Electrons at fillings 1/7, 1/3 and 3/7 of the n = 1 Landau level, in a square quantum well

Spin-polarized electrons on the infinite plane are confined to the n = 1 Landau level, with ν particles per flux quantum. Lengths are in magnetic lengths ℓ, and energies in e²/ℓ. The heights z and z′ are averaged over the lowest subband of a well of width 8, with density ∝ sin²(πz/8). The pair potential is v(r) = ⟨1/√(r² + (z − z′)²)⟩, with transform v̂(k) = (2π/k)⟨exp(−k|z − z′|)⟩. The level's form factor is F = 1 − (1/2)x, with x = k². We bound ε, the least interaction energy per particle less the uniform mean field, in this projected model.

Bounds are rounded outwards: lower ones and their terms down, and upper ones (the trial states' energies) up. Gaps and percentages come from the printed numbers.

The guiding centres Rⱼ have a structure factor s = ⟨|Σⱼ exp(ik·Rⱼ)|²⟩/N ≥ 0, averaged over angles and without the mean density's peak. Write x = k² and [f] = ∫s f exp(−x/2) dx. A particle has on average aₘ = 2ν − 2(−1)ᵐ + [Lₘ] ≥ 0 partners of relative angular momentum m, with Laguerre's Lₘ(x). The statistics make aₘ = 0 for even m. With U = (1 − (1/2)x)² v̂/(4π), ε = ε₀ + [U]/2, where ε₀ = −½∫U exp(−x/2) dx = −0.22579, rounded down. Since s ≥ 0, any W ≤ U has [W] ≤ [U]. A certificate is a W whose moment the constraints bound from below. Interval arithmetic proves each inequality for all x > 0.

Those are the pair constraints. For three-fermion operators O, ⟨O†O + OO†⟩ ≥ 0 gives matrix conditions on the same unknowns. T2 is for a pair with odd m and a hole with angular momentum j about it, up to some m + j. Its diagonal is aₘ/4 + [ψ] ≥ 1, where ψ = 2(i!/(i + l)!) xˡ Lᵢ⁽ˡ⁾(x)² exp(−x/2), i = min(m, j) and l = |m − j|. T1 is for three particles, up to some total angular momentum, and starts with 3a₁ + a₃ ≥ 16 − 16/(3ν).

ν = 1/7.
W = 0.0755L₀ + 0.0413L₁ + 0.0396L₂ + 0.0188L₃ + 0.0076L₄ + 0.0027L₅ = 0.1855 − 0.2208x + 0.1686x²/2 − 0.0762x³/6 + 0.0211x⁴/24 − 0.0027x⁵/120 ≤ U

x | 0.5 | 1.3 | 2 | 5.1 | 7 | 13.1
U | 0.1645 | 0.0156 | 0 | 0.0851 | 0.1629 | 0.4342
W | 0.0946 | 0.0155 | −0.0072 | 0.0845 | 0.1472 | 0.4201

So [W] = 0.1198 − 0.371ν + 0.0413a₁ + 0.0188a₃ + 0.0027a₅, and ε ≥ −0.22579 + 0.03340 = −0.19239.

ν = 1/3. Use T2 for m = 1 and j = 2, with ψ = x(2 − x)² exp(−x/2). The optimum with pair constraints alone violates it, with a₁/4 + [ψ] = 0.785.
W = 0.0129L₀ + 0.00255L₁ + 0.01L₂ + 0.0012L₃ + 0.0102ψ = 0.02665 − 0.02615x + 0.0136x²/2 − 0.0012x³/6 + 0.0102ψ ≤ U

x | 0.5 | 1 | 1.9 | 4 | 7.1 | 13.3
U | 0.1645 | 0.0403 | 0.0002 | 0.0448 | 0.1671 | 0.4434
W | 0.0242 | 0.0133 | 0.0002 | 0.0401 | 0.1663 | 0.4336

So [W] = 0.0485 − 0.0533ν + 0.0012a₃ + 0.0102(a₁/4 + [ψ] − 1), and ε ≥ −0.22579 + 0.01536 = −0.21043.

ν = 3/7. Use T2 for m = 1 and j = 2, with ψ = x(2 − x)² exp(−x/2). The optimum with pair constraints alone violates it, with a₁/4 + [ψ] = 0.697.
W = 0.01624L₀ + 0.0056475L₁ + 0.01072L₂ + 0.00123L₃ + 0.01167ψ = 0.0338375 − 0.0307775x + 0.01441x²/2 − 0.00123x³/6 + 0.01167ψ ≤ U

x | 0.5 | 1 | 1.8 | 4 | 7.1 | 10 | 13.6
U | 0.1645 | 0.0403 | 0.0009 | 0.0448 | 0.1671 | 0.2942 | 0.4571
W | 0.0304 | 0.0171 | 0.0009 | 0.0382 | 0.1671 | 0.2919 | 0.4560

So [W] ≥ 0.02606 + 0.00032a₃ + 0.01167(a₁/4 + [ψ] − 1) + 0.00091(3a₁ + a₃ − 32/9), and ε ≥ −0.22579 + 0.01303 = −0.21276.

Upper bounds come from Hartree–Fock states. Uniform occupation gives νε₀, and each density wave adds its direct energy less its exchange.

State | ν = 1/7 | ν = 1/3 | ν = 3/7
uniform occupation | −0.0322 | −0.0752 | −0.0967
stripes | −0.1537 (period 6.4) | −0.1841 (period 5.2) | −0.1919 (period 5.2)
triangular Wigner crystal | −0.1795 | −0.1933 | −0.1949
triangular crystal of 2-particle bubbles | −0.1364 | −0.1912 | −0.1975
triangular crystal of 3-particle bubbles | – | −0.1763 | −0.1918

Optimized lower bounds follow, first from the pair constraints up to a given m, and last with one group of them left out.

Constraints | ν = 1/7 | ν = 1/3 | ν = 3/7 | Time
s ≥ 0 alone | −0.2258 | −0.2258 | −0.2258 | –
m ≤ 1 | −0.2258 | −0.2258 | −0.2258 | 0.03 s
m ≤ 3 | −0.2010 | −0.2115 | −0.2144 | 0.04 s
m ≤ 5 | −0.1921 | −0.2112 | −0.2143 | 0.06 s
m ≤ 7 | −0.1886 | −0.2109 | −0.2142 | 0.07 s
m ≤ 11 | −0.1872 | −0.2108 | −0.2141 | 0.1 s
m ≤ 15 | −0.1872 | −0.2108 | −0.2141 | 0.1 s
m ≤ 19 | −0.1871 | −0.2108 | −0.2141 | 0.1 s
pairs and T1 to 15 | −0.1871 | −0.2108 | −0.2125 | 0.2 s
pairs and T2 to 4 | −0.1871 | −0.2103 | −0.2127 | 0.1 s
pairs and T2 to 10 | −0.1871 | −0.2080 | −0.2106 | 0.4 s
pairs and T1 to 15 and T2 to 16 | −0.1870 | −0.2061 | −0.2090 | 1.3 s
m ≤ 19 without the statistics' zeros | −0.1871 | −0.2109 | −0.2142 | –
m ≤ 19 without aₘ ≥ 0 | −0.2097 | −0.2133 | −0.2151 | –

With gaps relative to the best trial state's gain over uniform occupation:
At ν = 1/7, −0.1870 ≤ ε ≤ −0.1795 (5.1%); T1 and T2 close 1.3% of the gap that pairs leave.
At ν = 1/3, −0.2061 ≤ ε ≤ −0.1933 (11%); T1 and T2 close 27% of the gap that pairs leave.
At ν = 3/7, −0.2090 ≤ ε ≤ −0.1975 (11%); T1 and T2 close 31% of the gap that pairs leave.

The first amplitudes at the relaxations' optima are uncertified, and 0 means under 0.0005.

m | 1 | 3 | 5 | 7
pseudopotential Vₘ | 0.319 | 0.255 | 0.207 | 0.179
ν = 1/7: aₘ with pair constraints | 0 | 0 | 0 | 0
with T1 and T2 | 0 | 0 | 0 | 0
in the best trial state | 0 | 0.01 | 0.10 | 0.39
ν = 1/3: aₘ with pair constraints | 0.15 | 0 | 4.78 | 1.68
with T1 and T2 | 0.50 | 0.29 | 2.66 | 1.33
in the best trial state | 0.28 | 1.40 | 2.08 | 1.52
ν = 3/7: aₘ with pair constraints | 0.88 | 0 | 5.08 | 1.96
with T1 and T2 | 0.99 | 0.86 | 2.80 | 1.58
in the best trial state | 1.21 | 1.09 | 1.87 | 2.22